Sharing the kinetic energy among the terms of the potential −0.25/√r + 0.25 ln r + r + r^(3/2)

In the continuum in three dimensions, H = −∇² + V(r) (ħ = 1, mass ½), with V(r) = −0.25/√r + 0.25 ln r + r + r^(3/2). Bound the lowest level E for ℓ = 0, ℓ = 4 and ℓ = 6 by splitting H into four one-term problems. Errors, in brackets, are relative to the kinetic energy.

Bounds are rounded outwards (lower ones down, upper ones up), and the scaled levels ε are rounded down. Errors come from the printed numbers.

Give each term a share x of T = −∇². The lowest level of a sum is at least the sum of the lowest levels, which by scaling are 0.25^(4/3) ε/x^(1/3) for −0.25/√r, 0.25[ε − ½ ln(0.25/x)] for 0.25 ln r, x^(1/3) ε for r and x^(3/7) ε for r^(3/2). Each ε is the level for coefficients of unit size. It depends on λ, where the centrifugal term is (λ² − ¼)/r². Validated node counts bound ε from below. The best shares make ⟨T⟩ equal in the pieces' own ground states. Next, λ²/r² can have its own shares y, so that a piece's kinetic part is proportional to x(−d²/dr² − 1/(4r²)) + yλ²/r², and its own λ is λ√(y/x). The best y make the pieces agree on ⟨1/r²⟩ too. Moments are uncertified, as is a piece's slack, which is its energy in the true state minus its lowest level. Errors are measured from the middle of the true level's interval.

For ℓ = 0, λ = 0.5, and the true level has 3.636313 < E < 3.636314, ⟨T⟩ ≈ 1.63 and ⟨1/r²⟩ ≈ 2.34. With ε = −0.438042, 1.04433, 2.3381 and 2.70809, equal shares give −0.110 + 0.261 + 1.473 + 1.495, or E ≥ 3.11 (32%), and ⟨T⟩ ≈ 0.146, 0.500, 1.96 and 2.56. Shares 0.0409, 0.0767, 0.331 and 0.5514 give −0.200229 + 0.113388 + 1.617356 + 2.098279, or E ≥ 3.6287 (0.47%), with ⟨T⟩ ≈ 1.63, 1.63, 1.63 and 1.63, and ⟨1/r²⟩ ≈ 2.89, 2.65, 2.35 and 2.25. With both kinds of share:
term | x | y | own λ | ε | level | ⟨1/r²⟩ | share of slack
−0.25/√r | 0.03 | 0.0599 | 0.70652 | −0.39155 | −0.19846 | 2.34 | 40%
0.25 ln r | 0.065 | 0.0974 | 0.61206 | 1.13158 | 0.11451 | 2.34 | 37%
r | 0.33 | 0.333 | 0.50227 | 2.34065 | 1.61749 | 2.34 | 3%
r^(3/2) | 0.575 | 0.5097 | 0.47075 | 2.6611 | 2.09924 | 2.34 | 20%
This sums to E ≥ 3.6327 (0.22%), so y removes 53% of the error. The radial function exp(−½(r/b)²) has ⟨H⟩ ≈ 1.5/b² − 0.255691/√b + 0.00456125 + 0.25 ln b + 1.12838b + 1.27846b^(3/2). At b = 0.959 that is 1.6310 − 0.2611 − 0.0059 + 1.0821 + 1.2006, so E ≤ 3.647 (0.66%). The radial function exp(−½(r/b)^1.8) has ⟨H⟩ ≈ 1.2412153/b² − 0.245896/√b + 0.0252452 + 0.25 ln b + 1.235528b + 1.472553b^(3/2). At b = 0.873 that is 1.628616 − 0.263175 − 0.008710 + 1.078616 + 1.201136, so E ≤ 3.63649 (0.011%).

For ℓ = 4, λ = 4.5, and the true level has 11.200193 < E < 11.200194, ⟨T⟩ ≈ 4.51 and ⟨1/r²⟩ ≈ 0.185. With ε = −0.159171, 2.49711, 5.79442 and 8.45069, equal shares give −0.040 + 0.624 + 3.650 + 4.665, or E ≥ 8.89 (51%), and ⟨T⟩ ≈ 0.0531, 0.500, 4.87 and 8.00. Shares 0.00894, 0.0277, 0.281 and 0.68236 give −0.12078 + 0.34927 + 3.79529 + 7.17390, or E ≥ 11.1976 (0.058%), with ⟨T⟩ ≈ 4.50, 4.51, 4.50 and 4.51, and ⟨1/r²⟩ ≈ 0.196, 0.192, 0.186 and 0.184. With both kinds of share:
term | x | y | own λ | ε | level | ⟨1/r²⟩
−0.25/√r | 0.0045 | 0.0098 | 6.6408 | −0.126079 | −0.120270 | 0.185
0.25 ln r | 0.018 | 0.0297 | 5.7804 | 2.71677 | 0.350306 | 0.185
r | 0.26 | 0.285 | 4.7114 | 5.94546 | 3.794692 | 0.185
r^(3/2) | 0.7175 | 0.6755 | 4.3663 | 8.27231 | 7.175236 | 0.185
This sums to E ≥ 11.19996 (0.0052%), so y removes 91% of the error. The radial function r⁴ exp(−½(r/b)^1.8) has ⟨H⟩ ≈ 4.0162874/b² − 0.1558621/√b + 0.239731 + 0.25 ln b + 2.679143b + 4.469484b^(3/2). At b = 0.944 that is 4.506930 − 0.160419 + 0.225324 + 2.529111 + 4.099354, so E ≤ 11.20030 (0.0024%).

For ℓ = 6, λ = 6.5, and the true level has 14.416012 < E < 14.416013, ⟨T⟩ ≈ 5.78 and ⟨1/r²⟩ ≈ 0.120. With ε = −0.127737, 2.82191, 7.1559 and 11.0528, equal shares give −0.032 + 0.705 + 4.508 + 6.102, or E ≥ 11.28 (54%), and ⟨T⟩ ≈ 0.0426, 0.500, 6.01 and 10.5. Shares 0.00629, 0.0216, 0.265 and 0.70711 give −0.10898 + 0.39938 + 4.59635 + 9.52723, or E ≥ 14.4139 (0.037%), with ⟨T⟩ ≈ 5.78, 5.79, 5.78 and 5.77, and ⟨1/r²⟩ ≈ 0.125, 0.123, 0.121 and 0.119. With both kinds of share:
term | x | y | own λ | ε | level | ⟨1/r²⟩
−0.25/√r | 0.003 | 0.00673 | 9.7355 | −0.0994907 | −0.1086414 | 0.120
0.25 ln r | 0.014 | 0.0227 | 8.2768 | 3.04218 | 0.4002446 | 0.120
r | 0.24 | 0.269 | 6.8815 | 7.40078 | 4.5991888 | 0.120
r^(3/2) | 0.743 | 0.70157 | 6.3162 | 10.8183 | 9.5250774 | 0.120
This sums to E ≥ 14.41586 (0.0026%), so y removes 93% of the error. The radial function r⁶ exp(−½(r/b)^1.8) has ⟨H⟩ ≈ 5.3022176/b² − 0.141808/√b + 0.285981 + 0.25 ln b + 3.2b + 5.804692b^(3/2). At b = 0.958 that is 5.777321 − 0.144883 + 0.275254 + 3.065600 + 5.442864, so E ≤ 14.41616 (0.0026%).